Ground-state bootstrap of three coupled Kerr oscillators

Bosonic modes a, b and c have, with no cut-off on the number of quanta,
  H = a†²a² + a†a + b†²b² + b†b + c†²c² + c†c + (a†b + b†a) + (b†c + c†b).
Bound its lowest eigenvalue E₀ on both sides.

Bounds, including derived ones, are rounded outwards (lower ones down, upper ones up). Widths, growth factors and percentages come from the printed numbers.

H conserves a†a + b†b + c†c. Means are taken in a ground state, averaged over all phase rotations that fix H, (a, c) → (c, a) and complex conjugation, so they are real. The equations of motion are
  [a, H] = 2a†a² + a + b
  [b, H] = 2b†b² + a + b + c
  [c, H] = 2c†c² + b + c
Stationarity, ⟨[O, H]⟩ = 0, gives
  O = a†b: −2⟨a†b†a²⟩ + 2⟨b†²ab⟩ + ⟨a†a⟩ + ⟨c†a⟩ − ⟨b†b⟩ = 0
  O = c†b: 2⟨b†c†b²⟩ − 2⟨c†²bc⟩ + ⟨c†a⟩ − ⟨b†b⟩ + ⟨c†c⟩ = 0
No operator lowers the ground energy, so ⟨O†[H, O]⟩ ≥ 0:
  O = a: −2⟨a†²a²⟩ − ⟨a†a⟩ − ⟨b†a⟩ ≥ 0
  O = a†: 2⟨a†²a²⟩ + 5⟨a†a⟩ + ⟨b†a⟩ + 1 ≥ 0
  O = b: −2⟨b†²b²⟩ − ⟨b†a⟩ − ⟨b†b⟩ − ⟨c†b⟩ ≥ 0
  O = b†: 2⟨b†²b²⟩ + ⟨b†a⟩ + 5⟨b†b⟩ + ⟨c†b⟩ + 1 ≥ 0
  O = a†a: −⟨b†a⟩ ≥ 0
  O = a†b: 2⟨a†²b†a²b⟩ − 2⟨a†b†²ab²⟩ − ⟨a†b†a²⟩ + 4⟨a†b†ab⟩ − ⟨a†c†ab⟩ + ⟨b†²ab⟩ − 2⟨b†²b²⟩ − ⟨b†a⟩ − ⟨c†b⟩ ≥ 0

For a short certificate, H equals −0.62 + 0.873(a†²)(a²) + Σ v†Gv, where the positive pivots of G's Gaussian elimination show that it is a sum of squares:
  v = (c†c, c†b, b†c, b†b, b†a, a†b, a†a, 1), G = [1, 0.355, −0.355, −0.3185, 0.048, −0.048, 0, −0.2255; 0.355, 0.245, 0, −0.218, −0.006, 0.092, 0.0346, 0.138; −0.355, 0, 0.392, 0.218, −0.092, 0.006, −0.0346, 0.171; −0.3185, −0.218, 0.218, 1, 0.325, −0.325, −0.316, −0.374; 0.048, −0.006, −0.092, 0.325, 0.391, 0, −0.126, −0.018; −0.048, 0.092, 0.006, −0.325, 0, 0.241, 0.126, 0.352; 0, 0.0346, −0.0346, −0.316, −0.126, 0.126, 0.127, 0.15; −0.2255, 0.138, 0.171, −0.374, −0.018, 0.352, 0.15, 0.62], pivots ≈ 1.0, 0.12, 0.13, 0.45, 0.0079, 0.0054, 0.0014, 0.016
    v†Gv = 0.127a†²a² + b†²b² + c†²c² + 0.818a†a + 0.785(a†b + b†a) − 0.092(a†c + c†a) + 0.738b†b + 0.882(b†c + c†b) + 0.941c†c + 0.62
  v = (c, b, a), G = [0.059, 0.118, 0.092; 0.118, 0.262, 0.215; 0.092, 0.215, 0.182], pivots ≈ 0.059, 0.026, 0.0016
    v†Gv = 0.182a†a + 0.215(a†b + b†a) + 0.092(a†c + c†a) + 0.262b†b + 0.118(b†c + c†b) + 0.059c†c
So E₀ ≥ −0.62. With squares only, the optimum has ⟨(a†a + b†b + c†c − 1)(a†a + b†b + c†c − 2)⟩ = −0.016, which no whole number of quanta allows. Imposing the sign of such products, near the mean numbers that diagonalization gives for the Kerr modes and their total, closes 0.18% of its distance from the best upper bound found below.

By themselves, squares O†O with O above degree 2 add nothing, since their leading terms can't cancel. They count in the rows that impose both ⟨O†O⟩ ≥ 0 and ⟨O†[H, O]⟩ ≥ 0, which do not use the products. The table has the least and greatest ⟨H⟩ that the constraints allow, for all O up to a degree, from exactly checked semidefinite duals. The width between them is relative to 0.297, the best upper bound's gain over the best coherent state, whose energy is about −0.117.

constraints | free moments | lower | upper | width | seconds
squares only | 17 | −0.47408 | none | — | 0.1
squares and such products | 17 | −0.47397 | none | — | 0.1
both, degree 2 | 32 | −0.463 | −0.044 | 1.4 | 0.3
both, degree 3 | 76 | −0.414213563 | −0.367 | 0.16 | 2
both, degree 4 | 147 | −0.414213563 | −0.414213562 | 3.4×10⁻⁹ | 9

A trial state with 18 oscillator states a mode gives E₀ ≤ −0.414213562. With constraints left out at degree 3, each bound's distance from the opposite end of the best interval, [−0.414213563, −0.414213562], grows by the factor in brackets:

restriction | lower | upper
O above degree 2 only annihilates | −0.4190 (×4.8×10⁶) | −0.055 (×7.6)
O above degree 2 has at most one creation operator | −0.4163 (×2.1×10⁶) | −0.058 (×7.5)
no O above degree 2 mixes modes | −0.454 (×4.0×10⁷) | −0.081 (×7.1)
⟨O†[H, O]⟩ ≥ 0 only to degree 2, stationarity kept | −0.414213563 (×1.0) | −0.058 (×7.5)
⟨O†O⟩ only to degree 2 | −0.433 (×1.9×10⁷) | −0.331 (×1.8)

With ⟨H⟩ at most the trial state's energy, the constraints bound other means, beside uncertified values.

mean of | certified at degree 3 | an optimum with squares only
a†a | [0.24999, 0.25001] | 0.37
b†b | [0.49999, 0.50001] | 0.64
a†²a² | [−0.00001, 0.00001] | 0.0086
a†b + b†a | [−0.70711, −0.70710] | −0.97
a†b†ab | [−0.00001, 0.00001] | 0.13

The best coherent state, rounded to a = −0.4, b = 0.5 and c = −0.4, gives E₀ ≤ −0.116. On the Fock states |0, 0, 1⟩, |0, 1, 0⟩, |1, 0, 0⟩,
  H = [1, 1, 0; 1, 1, 1; 0, 1, 1],
and the vector (−0.71, 1, −0.71) gives E₀ ≤ −0.41420. The ratio ⟨a†²a²⟩/⟨a†a⟩² is in [0, 0.0002], so the number distribution is narrower than Poisson's. The covariance of a†a and b†b is negative, in [−0.12502, −0.12498].